Testing second-order perturbation theory for a Coulomb-plus-quadratic potential in three dimensions

(a) A particle in three dimensions has H = −∇² + V with V = r²/10 − 2/r (ħ²/2m = 1). E₀ is its lowest energy. Let C be the energy through second order in P = r²/10. First order is too high and the second-order term is negative, which suggests E₀ ≥ C. Prove or refute this.
(b) A particle in three dimensions has H = −∇² + V with V = r²/10 − 4/r (ħ²/2m = 1). E₀ is its lowest energy with angular momentum ℓ = 1. The rest is as in (a).

Bounds are rounded outwards (lower ones down, upper ones up), and in the proof C is rounded towards E₀. Gaps and percentages come from the rounded numbers as printed.

(a) The ground state has no node, so work among radial states. Here ∇²ψ = ψ″ + 2ψ′/r, with weight r².

Without P the state is φ = e^(−r), at energy −1. Averaging over the normalized φ², ⟨rⁿ⁺¹⟩/⟨rⁿ⟩ = (n + 3)/2, so ⟨r²⟩ = 3, ⟨r³⟩ = 15/2, ⟨r⁴⟩ = 45/2 and ⟨r⁵⟩ = 315/4. Then the first order is ⟨r²/10⟩ = 3/10. The correction gφ solves −∇²g + 2g′ = 3/10 − r²/10, and matching powers gives g = −r³/60 − r²/20. The second order is
  ⟨g(P − 3/10)⟩ = ⟨−r⁵/600 − r⁴/200 + r³/200 + 3r²/200⟩ = −21/160 − 9/80 + 3/80 + 9/200 = −129/800
so C = −1 + 3/10 − 129/800 = −689/800 < −0.861.

For real W(r), integrating ‖ψ′ + Wψ‖² by parts gives H = A†A + U, with A = d/dr + W and U = V + div W − W², where div W = W′ + 2W/r (it is enough to treat ψ that vanish near r = 0). As A†A ≥ 0, E₀ ≥ inf U, and a number lies under U if the difference can be written with no negative term. With W = br + a, U = (1/10 − b²)r² − 2abr + 3b − a² + (2a − 2)/r, and inf U is largest near a = 1.00 and b = 0.114. For W = r/8 + 1,
  div W = 3/8 + 2/r and W² = r²/64 + r/4 + 1
  U = 27r²/320 − r/4 − 5/8
  U + 13/16 = 27r²/320 − r/4 + 3/16 = (1/12)(r − 3/2)² + r²/960 ≥ 0
so E₀ ≥ −13/16 > −0.813. That exceeds C, so the claim is true here.

Upper bound. The mean energy of any trial state is at least E₀. The state ψ = e^(−ar) has ⟨rⁿ⁺¹⟩/⟨rⁿ⟩ = (n + 3)/(2a), and kinetic energy a². So ⟨H⟩ = a² + 3/(10a²) − 2a, which has a minimum near a = 1.18, and a = 5/4 gives E₀ ≤ 25/16 + 24/125 − 5/2 = −1491/2000 < −0.745.

A more flexible state does better. Take ψ = (1 + 4r/5)φ with φ = e^(−8r/5), so that ψ′/φ = −32r/25 − 4/5. Averaging over the normalized φ², ⟨rⁿ⁺¹⟩/⟨rⁿ⟩ = 5(n + 3)/16, so ⟨1/r⟩ = 8/5, ⟨r⟩ = 15/16, ⟨r²⟩ = 75/64, ⟨r³⟩ = 1875/1024 and ⟨r⁴⟩ = 28125/8192. Then
  norm = ⟨16r²/25 + 8r/5 + 1⟩ = 3/4 + 3/2 + 1 = 13/4
  kinetic = ⟨1024r²/625 + 256r/125 + 16/25⟩ = 48/25 + 48/25 + 16/25 = 112/25
  potential = ⟨8r⁴/125 + 4r³/25 + r²/10 − 32r/25 − 16/5 − 2/r⟩ = 225/1024 + 75/256 + 15/128 − 6/5 − 16/5 − 16/5 = −35687/5120
and E₀ ≤ (112/25 − 35687/5120)/(13/4) < −0.766.

So −0.813 ≤ E₀ ≤ −0.766, a gap of 3.5% of the kinetic energy (1.35). Numerically (uncertified) E₀ ≈ −0.7688. On the same scale the lower bound misses it by 3.3%, and the upper bounds −0.745 and −0.766 by 1.8% and 0.21%. C ≈ −0.8613 lies below the numerical E₀ by 6.9% of that scale.

(b) Writing ψ = rYf(r), with Y a spherical harmonic, makes f a radial function in 5 dimensions, with ∇²f = f″ + 4f′/r and weight r⁴.

Without P the state is φ = e^(−r), at energy −1. Averaging over the normalized φ², ⟨rⁿ⁺¹⟩/⟨rⁿ⟩ = (n + 5)/2, so ⟨r²⟩ = 15/2, ⟨r³⟩ = 105/4, ⟨r⁴⟩ = 105 and ⟨r⁵⟩ = 945/2. Then the first order is ⟨r²/10⟩ = 3/4. The correction gφ solves −∇²g + 2g′ = 3/4 − r²/10, and matching powers gives g = −r³/60 − 3r²/40. The second order is
  ⟨g(P − 3/4)⟩ = ⟨−r⁵/600 − 3r⁴/400 + r³/80 + 9r²/160⟩ = −63/80 − 63/80 + 21/64 + 27/64 = −33/40
so C = −1 + 3/4 − 33/40 = −43/40 = −1.075.

For real W(r), integrating ‖f′ + Wf‖² by parts gives H = A†A + U, with A = d/dr + W and U = V + div W − W², where div W = W′ + 4W/r (it is enough to treat f that vanish near r = 0). With W = a, U = r²/10 − a² + (4a − 4)/r, and inf U is largest near a = 1.22. For W = 4/3,
  div W = 16/(3r) and W² = 16/9
  U = r²/10 − 16/9 + 4/(3r)
  r(U + 3/4) = r³/10 − 37r/36 + 4/3 = (1/10)r(r − 5/3)² + (1/3)(r − 2)² + r/36 ≥ 0
so E₀ ≥ −3/4 = −0.75. That exceeds C, so the claim is true here.

Upper bound. The state f = e^(−ar) has ⟨rⁿ⁺¹⟩/⟨rⁿ⟩ = (n + 5)/(2a), and kinetic energy a². So ⟨H⟩ = a² + 3/(4a²) − 2a, which has a minimum near a = 1.32, and a = 4/3 gives E₀ ≤ 16/9 + 27/64 − 8/3 = −269/576 < −0.467.

A more flexible state does better. Take f = (1 + 7r/4)φ with φ = e^(−7r/4), so that f′/φ = −49r/16. Averaging over the normalized φ², ⟨rⁿ⁺¹⟩/⟨rⁿ⟩ = 2(n + 5)/7, so ⟨1/r⟩ = 7/8, ⟨r⟩ = 10/7, ⟨r²⟩ = 120/49, ⟨r³⟩ = 240/49 and ⟨r⁴⟩ = 3840/343. Then
  norm = ⟨49r²/16 + 7r/2 + 1⟩ = 15/2 + 5 + 1 = 27/2
  kinetic = ⟨2401r²/256⟩ = 735/32
  potential = ⟨49r⁴/160 + 7r³/20 + r²/10 − 49r/4 − 14 − 4/r⟩ = 24/7 + 12/7 + 12/49 − 35/2 − 14 − 7/2 = −1451/49
and E₀ ≤ (735/32 − 1451/49)/(27/2) < −0.492.

So −0.750 ≤ E₀ ≤ −0.492, a gap of 15% of the kinetic energy (1.69). Numerically (uncertified) E₀ ≈ −0.4974. On the same scale the lower bound misses it by 15%, and the upper bounds −0.467 and −0.492 by 1.8% and 0.32%. C = −1.075 lies below the numerical E₀ by 34% of that scale.